Is there a complete gap above band 2 of a face-centred orthorhombic lattice with space group Fddd?

An atom in the infinite continuum has H = −∇² + V with

V = −4 [sin(x + y) sin z + cos(x − y) cos z].

The coordinates are the phases bᵢ·r of the conventional cell's reciprocal basis, so ∇² = ∂x² + 1.5∂y² + 2∂z², with energies in units of ħ²b₁²/2m. Reciprocal vectors G = (h, j, l) have integer entries that are all even or all odd, and |G|² = h² + 1.5j² + 2l². Bound Δ = min E₃(k) − max E₂(k), over the whole Brillouin zone of the primitive cell.

Bounds are rounded outwards (lower ones down, upper ones up), and squared distances are rounded up. Percentages and bounds on Δ come from the printed numbers, unless marked “before rounding” or “by slope”.

Term by term V ≥ −(4×2) = −8, and subdividing the cell proves V ≥ v = −5.66. Treated as separate oscillators (uncertified), the wells give Δ ≈ 3.4.

well at (in units of π) | per primitive cell | V | curvatures κ | quanta √(2κ) | lowest level
(1/4, 1/4, 1/4) | 2 | −5.66 | 5.66, 8.49, 11.3 | 3.36, 4.12, 4.75 | 0.46

Symmetry and time reversal leave 1/8 of the zone, a polyhedron with corners Γ = (0, 0, 0), (1, 0, 0), (0, 1, 0), (1, 0, 5/8), (0, 1, 3/8), (0, 0, 1), (1, 5/6, 0), (0, 1/6, 1), (3/4, 1, 0) and (1/4, 0, 1), where |k|² ≤ 33/16. Plane waves up to a cutoff give upper bounds. On the rest H(k) ≥ d(G) = (|G| − |k|max)² − 5.66. If every d exceeds 2.7, subtracting Σ V|G⟩⟨G|V/(d − 2.7) over them (Schur) gives a lower matrix, whose levels below 2.7 are lower bounds at every k. Where a coarse search puts the edges, the two matrices give:

G² up to | waves | least d | E₂ at Γ | E₃ at (0, 0, 1)
12.5 | 31 | (√14 − 1.44)² − 5.66 ≈ −0.4 | ≤ 1.322, no lower bound | ≤ 1.596, no lower bound
22 | 65 | (√24 − 1.44)² − 5.66 ≈ 6.3 | [1.228, 1.241] | [1.439, 1.486]
38 | 139 | (√40 − 1.44)² − 5.66 ≈ 18.2 | [1.23832, 1.23860] | [1.47520, 1.47599]
58 | 269 | (√60 − 1.44)² − 5.66 ≈ 34.1 | [1.238479, 1.238481] | [1.475577, 1.475586]

With 269 waves, the symmetry points and corners (not all listed) show that Δ ≤ 1.476 − 1.238 = 0.238:

k | levels for V = 0 | lower bands, roughly | E₂ | E₃
Γ | 0, 4 (×2) | −1.47 | [1.238, 1.239] | [1.901, 1.902]
(1, 0, 0) | 1 (×2), 7/2 (×4) | −0.67 | [−0.666, −0.665] | [2.491, 2.492]
(1/2, 1/2, 1/2) | 9/8 (×2), 25/8 (×2) | −0.96 | [0.027, 0.028] | [1.780, 1.781]
(0, 1, 0) | 3/2 (×2), 3 (×4) | −0.44 | [−0.443, −0.442] | [1.881, 1.882]
(0, 0, 1) | 2 (×2), 5/2 (×4) | −0.34 | [−0.344, −0.343] | [1.475, 1.476]

In between, use that H(k) − |k|² is affine in k. Cut the domain into seven cells and freeze the two lowest states of each centre. Their top Ritz value is at least E₂ and convex in k, so the corners prove E₂ ≤ 2.730:

corners (worst 6 cells) | top Ritz value there
Γ, (0, 0, 1), (0, 1/6, 1), (1/4, 0, 1) | 2.730, −0.200, −0.191, −0.183
Γ, (0, 1, 0), (0, 1, 3/8), (3/4, 1, 0) | 2.409, −0.230, −0.069, 0.135
Γ, (1, 0, 5/8), (0, 1/6, 1), (1/4, 0, 1) | 2.335, 0.084, 0.315, −0.026
Γ, (1, 0, 5/8), (0, 1, 3/8), (0, 1/6, 1) | 2.218, 0.711, 0.803, 0.532
Γ, (1, 0, 5/8), (0, 1, 3/8), (3/4, 1, 0) | 2.003, 0.891, 0.745, 0.435
Γ, (1, 0, 5/8), (1, 5/6, 0), (3/4, 1, 0) | 1.804, 0.576, 0.106, 0.372

For E₃, cut the domain afresh, and in each cell add to the lower matrix a large multiple of the projector on the centre's two lowest states. That has rank two, so the least eigenvalue μ is still at most E₃. For any point c, μ − |k − c|² is concave in k, so its least value at the corners bounds the whole cell. With rounded entries this gives E₃ ≥ 0.263:

corners (worst 6 cells) | μ there | c | squared distance to c | least difference
Γ, (1, 0, 5/8), (0, 1, 3/8), (3/4, 1, 0) | 1.686, 0.936, 0.959, 0.978 | (0.6, 0.53, 0.42) | 1.135, 0.666, 0.696, 0.707 | 0.263
Γ, (1, 0, 5/8), (0, 1, 3/8), (0, 1/6, 1) | 1.756, 0.974, 1.028, 1.077 | (0.45, 0.47, 0.55) | 1.139, 0.646, 0.686, 0.746 | 0.328
Γ, (1, 0, 5/8), (1, 5/6, 0), (3/4, 1, 0) | 1.620, 1.141, 1.138, 0.998 | (0.8, 0.5, 0.27) | 1.161, 0.668, 0.353, 0.524 | 0.459
Γ, (1, 0, 0), (1, 0, 5/8), (1, 5/6, 0) | 1.592, 2.343, 1.328, 1.019 | (0.79, 0.41, 0.19) | 0.949, 0.369, 0.675, 0.386 | 0.633
Γ, (1, 0, 5/8), (0, 1/6, 1), (1/4, 0, 1) | 1.754, 1.388, 1.103, 1.365 | (0.25, 0.08, 0.66) | 0.944, 0.575, 0.305, 0.241 | 0.798
Γ, (0, 1, 0), (0, 1, 3/8), (3/4, 1, 0) | 1.836, 1.759, 1.432, 1.115 | (0.44, 0.71, 0.04) | 0.953, 0.323, 0.545, 0.226 | 0.883

Conversely, E₂ ≥ 1.238479 at Γ and E₃ ≤ 1.449833 at about (0, 0.438, 0.647), found by the bisection below, so Δ ≤ 0.211354. The slack is the distance to that, as a share of its size. Now bisect the worst cell repeatedly, each half keeping its parent's bound if that is better. Here the corner values and distances aren't rounded. For comparison, the last column uses only that √(E + 5.66) has slope at most 1 in k, with at least as many cells.

cells | max E₂ ≤ | min E₃ ≥ | Δ ≥ | slack | time | Δ ≥, by slope
7 + 7 | 2.730 | 0.268 | −2.462 | 1265% | 0.3 s | −9.442
40 + 40 | 1.716 | 1.116 | −0.600 | 384% | 2.6 s | −5.173
200 + 200 | 1.244 | 1.414 | 0.170 | 20% | 14 s | −2.353
800 + 800 | 1.238481 | 1.449782 | 0.211301 | 0.025% | 51 s | −1.035

So 0.211301 ≤ Δ ≤ 0.211354, and the gap is complete. Before rounding, the cutoff's uncertainty in the two levels behind the upper bound makes up 25% of this interval. Discarding the cells whose bounds rule them out puts the maximum within 0.012 of Γ and the minimum within 0.34 of (0, 0.438, 0.647), up to symmetry, so the gap is indirect. The symmetry points and corners alone overestimate Δ by at least 1.475 − 1.239 − 0.2114 = 0.0246. The oscillator estimate is about 16 times the gap.

The same proof at other depths gives:

V scaled by | max E₂ | min E₃ | Δ
0.25 | [3.620, 3.632] | [1.703, 1.722] | [−1.929, −1.898]
0.5 | [2.920, 2.932] | [1.812, 1.820] | [−1.120, −1.100]
0.75 | [2.109, 2.117] | [1.722, 1.736] | [−0.395, −0.373]
1 | [1.238479, 1.238481] | [1.449782, 1.449833] | [0.211301, 0.211354]

The gap opens between 0.75 and 1 times this depth.